Weighted cluster bounds for the Kondo–Heisenberg model on the tetragonal lattice of chains at n = 1/2

Spin-½ electrons move on an infinite three-dimensional lattice. Each site i also has a localized spin ½, labelled i′. The bond vectors, in the lattice basis, are of two types:
  α (chains): (1,0,0), with t = 1, J′ = 2
  β (between chains): (0,1,0), (0,0,1), with t = 0.5, J′ = 0.5
Each site has six bonds.

  H = Σ_bonds [−t T_ij + J′ S_i′·S_j′] + Σ_sites J_K S_i·S_i′,

with T_ij = Σ_σ (c†_iσ c_jσ + h.c.), n_i = n_i↑ + n_i↓ and S_i the spin at i. Here J_K = 4. There are n = 1/2 electrons per site, and e is the ground-state energy per site. How well do clusters of 2 to 6 sites bound e from below?

Bounds are rounded outwards (lower ones down, upper ones up), and levels are rounded down unless marked “about”. Unless stated otherwise, gaps and percentages come from the printed numbers.

Single bonds. Sharing each site's terms equally among its bonds writes H − μ Σ n_i, with μ = −3.6, as a sum of two-site operators h.
  α, 1 per cell: h = −T_12 + 2 S_1′·S_2′ + (2/3)(S_1·S_1′ + S_2·S_2′) + 0.6(n_1 + n_2). With N = 0 to 4 electrons the lowest levels are −1.5, −1/15 − (1/3)√31 ≥ −1.9226, −2.3499, 17/15 − (1/3)√31 ≥ −0.7226 and 0.9.
  β, 2 per cell: h = −0.5 T_12 + 0.5 S_1′·S_2′ + (2/3)(S_1·S_1′ + S_2·S_2′) + 0.6(n_1 + n_2). The levels are −0.375, 37/120 − (1/12)√61 ≥ −0.3426, −0.3533, 181/120 − (1/12)√61 ≥ 0.8574 and 2.025.
A cell has ⟨Σ n_i⟩ = 0.5, so e ≥ −2.3499 + 2 × (−0.375) − 3.6 × 0.5 = −4.8999.

Upper bounds come from trial states. Uncorrelated sites, filled at random so as to minimize just the on-site terms, have energy −1.5. A Fermi sea among frozen local spins (hardly any net spin) gives e ≤ −1.9809. Separate rods holding 1/2 of the bonds, in matrix-product states of bond dimension 120, give e ≤ −2.2949. A gap is the distance from a lower bound to −2.2949, relative to the energy −1.5 + 2.2949 = 0.7949 gained over the uncorrelated sites.

Anderson's clusters. Averaging a ground state over the lattice's symmetries keeps its energy and gives equivalent terms equal means. So if a cluster operator h has the same total coefficient, for each type of term, as one cell of H − μ Σ n_i, then e − 0.5μ = ⟨h⟩, which is at least the lowest level λ of h over all sectors of particle number and Sᶻ. Each bound has its own best μ, and a cluster's means refer to a mixture of the lowest states of h with the right density. The table gives the lower bound on e when each total is shared equally, and when the shares are optimized. Sites are named by position, so 100 is the site at (1,0,0).
row | sites | shape | bonds | largest sector | equal weights | optimized | gap | seconds
(a) | 000 001 100 | path | 1α 1β | 56 | −4.0258 | −3.8226 | 192% | <0.1
(b) | 000 001 100 101 | 4-ring | 2α 2β | 346 | −3.8053 | −3.8053 | 190% | <0.1
(c) | 010 100 110 210 | star | 2α 1β | 346 | −3.8415 | −3.4304 | 143% | 0.1
(d) | 000 001 100 101 200 | 4-ring, one dangling site | 3α 2β | 2252 | −3.5107 | −3.3189 | 129% | 2
(e) | 011 101 110 111 211 | star | 2α 2β | 2252 | −3.5402 | −3.2254 | 117% | 0.8
(f) | 000 001 100 101 200 201 | two 4-rings | 4α 3β | 15184 | −3.2793 | −3.2082 | 115% | 37
(g) | 011 101 110 111 112 211 | star | 2α 3β | 15184 | −3.5085 | −3.0976 | 101% | 52
Optimized, (e) with 5 sites beats every equal-weight row. At equal size, optimized (c) beats (b), (e) beats (d) and (g) beats (f) despite having fewer bonds.

Number the sites as listed, from 1. Row (a) has bonds α 13, β 12. Its optimized weights, at μ = −4.32, round to
  h = −T_13 − T_12 + 2.52 S_1·S_1′ + 0.43 S_2·S_2′ + 1.05 S_3·S_3′ + 2 S_1′·S_3′ + S_1′·S_2′ + 2.2 n_1 + n_2 + 1.12 n_3.
With 0, 1, 2, … electrons the lowest levels are about −1.616, −1.664, −1.662, −0.94, 0.46, 3.36, 7.02. The proved minimum gives e ≥ −1.6636 − 4.32 × 0.5 = −3.8236. A separate certificate, not shown, has less rounded coefficients, and its own minimum over all particle numbers gives −3.8226.

Row (c) has bonds α 13 34, β 23. Its optimized weights, at μ = −3.72, round to
  h = −(T_13 + T_34)/2 − T_23 + 1.27(S_1·S_1′ + S_4·S_4′)/2 + S_2·S_2′ + 1.73 S_3·S_3′ + 2(S_1′·S_3′ + S_3′·S_4′)/2 + S_2′·S_3′ + 0.82(n_1 + n_4)/2 + 0.92 n_2 + 1.98 n_3.
The levels are about −1.25, −1.568, −1.571, −1.49, −1.30, −0.51, 0.53, 3.08, 6.19. The proved minimum gives e ≥ −1.5706 − 3.72 × 0.5 = −3.4306. A separate certificate with less rounded coefficients gives −3.4304.

Row (e) has bonds α 14 45, β 24 34. In its certificate, at μ = −2.7, h is the sum over rows of the coefficient times the average of the operators.
operators | equal share | mean at equal shares (uncertified) | optimized coefficient, rounded
S_i·S_i′, total 4:
  S_1·S_1′, S_5·S_5′ | 2/5 | −0.05 | 1.08
  S_2·S_2′, S_3·S_3′ | 2/5 | −0.24 | 0.82
  S_4·S_4′ | 1/5 | −0.11 | 2.1
n_i, total 2.7:
  n_1, n_5 | 2/5 | 0.27 | 0.55
  n_2, n_3 | 2/5 | 0.50 | 0.47
  n_4 | 1/5 | 0.96 | 1.68
The terms that leave no choice add −(T_14 + T_45)/2 − (T_24 + T_34)/2 + 2(S_1′·S_4′ + S_4′·S_5′)/2 + (S_2′·S_4′ + S_3′·S_4′)/2.
The levels are about −1.18, −1.55, −1.875, −1.869, −1.876, −1.873, −1.37, −0.86, −0.31, 1.39, 4.22. The proved minimum gives e ≥ −1.8758 − 2.7 × 0.5 = −3.2258. A separate certificate with less rounded coefficients gives −3.2254. Equal weights let ⟨n_4⟩ exceed ⟨n_1⟩ by 0.69, and the optimum brings both to about 0.50.

Reweighting (e) gains 0.3148, or 25% of its gap at equal weights. By the unrounded bounds of separate runs, reweighting only n_i gives 52% of that gain and only S_i·S_i′ gives 6%.

The gap 0.9305 of (e) splits among the terms of H by the difference of their uncertified means:
term | coefficient per site | mean in the bound | in the best trial state | part of the gap
T_ij on α bonds | −1 | 0.77061 | 0.47516 | 0.295
T_ij on β bonds | −1 | 0.79742 | 0.09661 | 0.701
S_i·S_i′ | 4 | −0.14593 | −0.27265 | −0.507
S_i′·S_j′ on α bonds | 2 | −0.42304 | −0.31276 | 0.221
S_i′·S_j′ on β bonds | 1 | −0.22756 | −0.00705 | 0.221

Result: −3.0976 ≤ e ≤ −2.2949, a gap of 101%. The lower bound comes from row (g), by a separate certificate that is not shown. The best mean-field energy found, −1.9809, is too high by 0.3140 to 1.1167.